Weighted clusters for the spin-1/2 XXZ model on the bond-decorated diamond lattice, Δ = 0.5

Spins 1/2 sit on the infinite diamond lattice with an extra site on every bond. Its 3D cell has six sites (A1, A2, B1 to B4), and B4(1,0,0) is B4 shifted by (1,0,0) cells. Each cell's eight bonds are equivalent, with J = 1: A1–B1, A1–B2, A1–B3, A1–B4(1,0,0), A2–B1, A2–B2(0,−1,0), A2–B3(0,0,1), A2–B4.
H = Σ J (SˣᵢSˣⱼ + SʸᵢSʸⱼ + Δ SᶻᵢSᶻⱼ) counts each bond once, with Δ = 0.5 and ħ = 1. Bound the ground-state energy per site, e.

Bounds are rounded outwards (lower ones down, upper ones up). Unless stated otherwise, gaps and percentages come from the printed numbers.

Let t be the mean of ⟨SˣSˣ + SʸSʸ⟩ over the bonds and z that of ⟨SᶻSᶻ⟩ over the bonds. Then e = (4/3)t + (2/3)z. One bond splits by its total Sᶻ, with levels −0.625, 0.375, 0.125. Term by term, e ≥ −(4/3) × 0.625 > −0.8334.

Any state bounds e from above. These repeat a unit along the given cell vectors, perhaps with commuting or disjoint gates on top, so that interval arithmetic can evaluate them on the infinite lattice.
optimized unit | repeated by | e ≤
six unentangled spins | (1,0,0) (0,1,0) (0,0,1) | −0.3333
six spins with 8 commuting gates exp(−iθSᶻSᶻ), one a bond, in local axes | (1,0,0) (0,1,0) (0,0,1) | −0.4150
one 16-site and one 8-site cluster | (1,0,0) (1,−1,1) (0,2,2) | −0.3968
one 16-site and one 8-site cluster joined by six 4-site gates | (1,1,1) (1,0,2) (1,−1,−1) | −0.4193

For Anderson's cluster bound, spread one cell's total couplings, 8 for t and 4 for z, over the matching terms in a cluster, to make an operator W. Averaged over its symmetry copies, ⟨W⟩ = 6e in the ground state, so e ≥ λ/6 for its lowest eigenvalue λ. The weights can be tuned, and other terms added with weights that cancel over equivalent places, since neither changes that average. These are six of 17 clusters tried with tuned weights, each the best trade-off of bound and simplicity in its size range, except IV, picked as a weaker contrast:
I, A1 with its four neighbours: A1, B1, B2, B3, B4(1,0,0)
II, A1 with its four neighbours and one further site: A1, B1, A2, B2, B3, B4(1,0,0)
III, B1 with its two neighbours and six further sites: B1, A1, A2, B2, B3, B4, B2(0,−1,0), B3(0,0,1), B4(1,0,0)
IV, A1 with its four neighbours and four further sites: A1, B1, B2, B3, B4(1,0,0), A2, A2(1,0,0), A2(0,1,0), A2(0,0,−1)
V, A1 with its four neighbours and seven further sites: A1, B1, A2, B2, B3, B4(1,0,0), A2(1,0,0), A2(0,1,0), A2(0,0,−1), B4, B2(0,−1,0), B3(0,0,1)
VI, A1 with its four neighbours and nine further sites: A1, B1, B2, B3, B4(1,0,0), A2(1,0,0), A2(0,1,0), A2(0,0,−1), B4(0,1,0), B4(0,0,−1), B2(1,−1,0), B2(0,−1,−1), B3(1,0,1), B3(0,1,1)

The table has certified lower bounds on e, with the number of free weights in brackets. The gap is from a row's best bound to the best trial state's energy, relative to that energy's magnitude, 0.4193.
cluster | sites | bonds | equal weights | tuned weights | added pair terms | added four-site terms | gap | seconds
I | 5 | 4 | −0.4521 | none free | none free | none free | 7.8% | <0.1
II | 6 | 5 | −0.4922 | −0.4521 (4) | −0.4521 (6) | −0.4521 (14) | 7.8% | 0.3
III | 9 | 8 | −0.4441 | −0.4390 (2) | −0.4341 (4) | −0.4338 (12) | 3.5% | 1
IV | 9 | 8 | −0.5220 | −0.4418 (2) | none free | none free | 5.4% | 0.8
V | 12 | 11 | −0.4914 | −0.4356 (8) | −0.4299 (24) | not run | 2.5% | 4
VI | 14 | 13 | −0.4627 | −0.4393 (6) | −0.4297 (18) | not run | 2.5% | 15
On VI, tuned weights close 54% of the gap from −0.4627 and added pair terms 22%.

Number the sites of V from 1 to 12. Each row's terms share its weight evenly.
for | terms | equal weight | mean in a ground state of that W | tuned weight
t | 1–2 | 8/11 | −0.350 | 1.9
t | 1–4, 1–5, 1–6 | 24/11 | −0.188 | 3.2
t | 2–3 | 8/11 | −0.215 | 1.5
t | 3–10, 3–11, 3–12 | 24/11 | −0.319 | 1.3
t | 4–8, 5–9, 6–7 | 24/11 | −0.454 | 0.1
z | 1–2 | 4/11 | −0.134 | 0.2
z | 1–4, 1–5, 1–6 | 12/11 | −0.057 | 1.9
z | 2–3 | 4/11 | −0.051 | −0.2
z | 3–10, 3–11, 3–12 | 12/11 | −0.074 | 1.5
z | 4–8, 5–9, 6–7 | 12/11 | −0.212 | 0.6
Equal weights let t be −0.454 on 4–8 but −0.188 on the equivalent 1–4. Tuning gives these two terms the weights 0.033 and 1.1, and both means become −0.291 in a mixture of the tuned W's lowest states. For total Sᶻ = 0, 1, 2, 3, 4, W's lowest levels are −2.6139, −2.6103, −2.5836, −2.4723, −2.1963, and no other sector goes below the least of them. With these rounded weights, interval Cholesky factorization proves W ≥ −2.6140, so e ≥ −0.4357. The table's −0.4356 comes from a separate certificate, with the weights tuned to seven decimals.

That optimum still tells apart operators that the lattice makes equivalent. Added terms equalize the sets (a), (b) and (c) in turn, each the best of up to four tried, using nine of the 16 further free weights.
set | added terms | mean just before its turn | weight
(a) | SˣSˣ + SʸSʸ on 1–10, 1–11, 1–12 | −0.195 | 1.262
(a) | SˣSˣ + SʸSʸ on 2–7, 2–8, 2–9 | −0.212 | −0.306
(a) | SˣSˣ + SʸSʸ on 3–4, 3–5, 3–6 | −0.201 | 0.26
(a) | SˣSˣ + SʸSʸ on 4–7, 4–9, 5–7, 5–8, 6–8, 6–9 | −0.229 | −1.216
(b) | SˣSˣ + SʸSʸ on 2–4, 2–5, 2–6 | 0.244 | 0.473
(b) | SˣSˣ + SʸSʸ on 2–10, 2–11, 2–12 | 0.249 | 0.408
(b) | SˣSˣ + SʸSʸ on 4–5, 4–6, 5–6 | 0.243 | −1.378
(b) | SˣSˣ + SʸSʸ on 10–11, 10–12, 11–12 | 0.254 | 0.497
(c) | Sᶻ₂Sᶻ₄, Sᶻ₂Sᶻ₅, Sᶻ₂Sᶻ₆ | −0.015 | 0.423
(c) | Sᶻ₂Sᶻ₁₀, Sᶻ₂Sᶻ₁₁, Sᶻ₂Sᶻ₁₂ | −0.014 | 0.041
(c) | Sᶻ₄Sᶻ₅, Sᶻ₄Sᶻ₆, Sᶻ₅Sᶻ₆ | −0.015 | −1.031
(c) | Sᶻ₁₀Sᶻ₁₁, Sᶻ₁₁Sᶻ₁₂, Sᶻ₁₀Sᶻ₁₂ | 0.004 | 0.567
The ten earlier weights are now 1.035, 3.966, 0.391, 0.805, 1.803, 0.984, 2.907, −0.008, 0.872, −0.755. With this rounding, W ≥ −2.5853, so e ≥ −0.4309, a gain of 0.0048. With unrounded weights, the three steps bring 70%, 6% and 24% of the gain. The table's −0.4299 comes from a separate certificate, with all 24 free weights tuned to seven decimals.

The best lower bound is the table's entry for VI with added pair terms, whose certificate isn't printed. So −0.4297 ≤ e ≤ −0.4193, which is 0.0860 to 0.0964 below the unentangled state's −0.3333. Quantum Monte Carlo on 1296 sites at temperature 1/40 gives an uncertified −0.4212 ± 0.0001, 82% of the way from the lower bound to the upper.
uncertified mean | optimum of cluster VI | best trial state | difference × coefficient in e
t | −0.2873 | −0.2783 | 0.0120
z | −0.0698 | −0.0724 | −0.0017
The last column adds up to 0.0103, which differs from cluster VI's gap of 0.0104 owing to rounding.

Retuning cluster V, without added terms, at other values of Δ gives these bounds, beside its uncertified means:
Δ | e ≥ | t | z
−0.1 | −0.3839 | −0.29 | −0.06
0.1 | −0.3999 | −0.29 | −0.06
0.3 | −0.4172 | −0.29 | −0.07
0.7 | −0.4558 | −0.29 | −0.08
0.9 | −0.4787 | −0.28 | −0.09
1.3 | −0.5564 | −0.18 | −0.18
Used as a trial state at another Δ, the original ground state has energy e + ((4/3)z)(Δ − 0.5), which can't be below that row's bound. Since e ≤ −0.4193, Δ = 0.9 gives z ≥ (−0.4787 + 0.4193)/(8/15) ≥ −0.112 and Δ = −0.1 gives z ≤ (−0.3839 + 0.4193)/(−0.8) ≤ −0.044.